From D towards DQG, one inequality at a time: GaSe, (5e, 5o)

The bond length is set to 2.19 Å. H is the Coulomb Hamiltonian of 5 electrons in the 5 natural orbitals of a ²A₁ CASSCF/cc-pVDZ solution, with 30 inner orbitals (16 a₁, 2 a₂, 6 b₁, 6 b₂) kept full. This finite model is defined by its integrals in double precision, and its lower bounds say nothing about the continuum.

Orbitals (C2v labels; main atomic weights):
1 (b₁), 2 (b₂): π; Se 4p 81%, Ga 4p 18%
3 (a₁): nonbonding σ; Ga 4p 42%, Ga 4s 36%
4 (b₁), 5 (b₂): π*; Ga 4p 69%, Se 4p 17%, non-valence 14%

The determinant Φ with occupations |22100⟩ and unpaired spins up lies at −4323.0438 hartree. E is H's lowest doublet eigenvalue, in millihartree (mEh) from there, and −E will be called the correlation energy. Starting from the D lower bound, how much does each short violated inequality of type Q or G buy?

Energy bounds are rounded outwards (lower ones down, upper ones up). The gaps and percentages that follow come from the printed numbers.

⟨H⟩ is linear in the one- and two-electron density matrices (the moments), so its minimum under conditions that every state obeys is a lower bound, here certified in interval arithmetic. The minimizing moments are called the optimum. With annihilators a, occupations n = a†a and their total N, ⟨B†B⟩ ≥ 0 for any linear combination B of monomials aa (D), a†a† (Q) or a†a (G). With S_z = S = 1/2, the sum rules are ⟨X(N↑ − 3)⟩ = ⟨X(N↓ − 2)⟩ = ⟨XS₊⟩ = 0 for X = 1 or a†a.

Full CI (19 ²A₁ functions) gives a state Ψ with the leading weights |22100⟩ 0.963, |11111⟩ 0.015, |02120⟩ 0.0098, |20102⟩ 0.0098, |12110⟩ 0.00053, |21101⟩ 0.00053 and occupations 1.963, 1.963, 1.000, 0.037, 0.037. Ψ proves E ≤ −26.653 and is numerically exact, so a lower bound's gap to that is its own slack. D gives E ≥ −403.7, a gap of 1415% of the correlation energy, and DQG gives E ≥ −27.244 (2.2%, in 0.2 s). Each step below finds a few monomials that expose a violation in the last optimum, imposes the condition on all their combinations (a small block of its matrix), and minimizes again. Progress is given as a share of the way from D to DQG. Moments are uncertified, and those of the D optimum include the occupations 1.091, 1.092, 2.500, 0.159, 0.159.

Step 1. The optimum violates Q on orbital 3 [nonbonding σ]. For B = a†₃↑a†₃↓, B†B = (1−n₃↑)(1−n₃↓) = 1 − n₃↑ − n₃↓ + n₃↑n₃↓ has the rounded mean 0.000 in Ψ, but −1.500 in that optimum. Then E ≥ −274.4, up by 129.3, and 34% of the way.

Step 2. The optimum violates G on orbitals 1, 2 [π]. For B = a†₂↑a₁↑, B†B = n₁↑(1−n₂↑) = n₁↑ − n₁↑n₂↑ has the mean 0.015 in Ψ, but −0.606 in that optimum. Then E ≥ −271.9, up by 2.5, and 35% of the way.

Step 3. The optimum violates Q on orbital 1 [π]. For B = a†₁↑a†₁↓, B†B = (1−n₁↑)(1−n₁↓) = 1 − n₁↑ − n₁↓ + n₁↑n₁↓ has the mean 0.011 in Ψ, but −1.062 in that optimum. Then E ≥ −271.3, up by 0.6, and 35% of the way.

Step 4. The optimum violates G on orbitals 1, 2 [π]. Take B₁ = a†₁↓a₂↓ and B₂ = a†₂↑a₁↑.
rounded mean of | Ψ | after step 3
B₁†B₁ = (1−n₁↓)n₂↓ = n₂↓ − n₁↓n₂↓ | 0.016 | 0.071
B₂†B₂ = n₁↑(1−n₂↑) = n₁↑ − n₁↑n₂↑ | 0.015 | 0.000
B₁†B₂ = a†₂↓a₁↓a†₂↑a₁↑ = a†₂↑a†₂↓a₁↓a₁↑ | 0.002 | −1.041
In the last column B₂ has a mean square of about zero, which by Cauchy–Schwarz leaves no room for such a cross term. For B = B₁ + B₂, ⟨B†B⟩ = 0.071 + 0.000 − 2×1.041 = −2.011, against 0.035 in Ψ. Then E ≥ −257.5, up by 13.8, and 39% of the way.

Step 5. The optimum violates G on orbitals 1, 2 [π]. For B = a†₁↑a₂↑, B†B = (1−n₁↑)n₂↑ = n₂↑ − n₁↑n₂↑ has the mean 0.015 in Ψ, but −0.466 in that optimum. Then E ≥ −254.3, up by 3.2, and 40% of the way.

Step 6. The optimum violates G on orbitals 2 [π] and 3 [nonbonding σ]. For B = a†₃↑a₂↓, B†B = n₂↓(1−n₃↑) = n₂↓ − n₂↓n₃↑ has the rounded mean 0.000 in Ψ, but −0.458 in that optimum. Then E ≥ −250.0, up by 4.3, and 41% of the way.

Step 7. The optimum violates G on orbitals 1 [π], 3 [nonbonding σ] and 4 [π*]. Take B₁ = a†₃↑a₄↓ and B₂ = a†₃↑a₁↓.
rounded mean of | Ψ | after step 6
B₁†B₁ = (1−n₃↑)n₄↓ = n₄↓ − n₃↑n₄↓ | 0.000 | 0.071
B₂†B₂ = n₁↓(1−n₃↑) = n₁↓ − n₁↓n₃↑ | 0.000 | −0.110
B₁†B₂ = (1 − n₃↑)a†₄↓a₁↓ | 0.000 | −0.389
The last column's −0.110 for B₂ is already impossible, and the cross term makes it worse. For B = B₁ + B₂, ⟨B†B⟩ = 0.071 − 0.110 − 2×0.389 = −0.817, against 0.000 in Ψ. Then E ≥ −239.7, up by 10.3, and 44% of the way.

Step 8. The optimum violates G on orbitals 2 [π] and 3 [nonbonding σ]. For B = a†₂↑a₃↓, B†B = (1−n₂↑)n₃↓ = n₃↓ − n₂↑n₃↓ has the rounded mean 0.000 in Ψ, but −0.383 in that optimum. Then E ≥ −235.3, up by 4.4, and 45% of the way.

Step 9. The optimum violates G on orbitals 2 [π], 3 [nonbonding σ] and 5 [π*]. Take B₁ = a†₃↑a₅↓ and B₂ = a†₃↑a₂↓.
rounded mean of | Ψ | after step 8
B₁†B₁ = (1−n₃↑)n₅↓ = n₅↓ − n₃↑n₅↓ | 0.000 | 0.054
B₂†B₂ = n₂↓(1−n₃↑) = n₂↓ − n₂↓n₃↑ | 0.000 | 0.000
B₁†B₂ = (1 − n₃↑)a†₅↓a₂↓ | 0.000 | −0.371
In the last column B₂ has a mean square of about zero, which by Cauchy–Schwarz leaves no room for such a cross term. For B = B₁ + B₂, ⟨B†B⟩ = 0.054 + 0.000 − 2×0.371 = −0.688, against 0.000 in Ψ. Then E ≥ −224.9, up by 10.4, and 47% of the way.

Step 10. The optimum violates G on orbitals 1, 2 [π]. For B = a†₂↑a₁↓, B†B = n₁↓(1−n₂↑) = n₁↓ − n₁↓n₂↑ has the mean 0.013 in Ψ, but −0.225 in that optimum. Then E ≥ −223.0, up by 1.9, and 48% of the way.

Some later steps, taken in the same way:
step | type | the block's lowest eigenvalue | E ≥ | of the way | gap over −E
15 | Q | −0.26 | −207.9 | 52% | 680%
20 | Q | −0.26 | −157.5 | 65% | 491%
30 | G | −0.20 | −114.0 | 77% | 328%
40 | G | −0.082 | −98.9 | 81% | 271%

At step 10, withdrawing the block of step 1, 2, 3, 4, 5, 6, 7, 8, 9 or 10 would cost 39.4, under 0.1, 1.4, 14.1, 17.5, under 0.1, 19.8, 6.1, 11.7 or 1.9 mEh. After step 40, the whole matrices still have an eigenvalue of −0.12 in Q and −0.44 in G.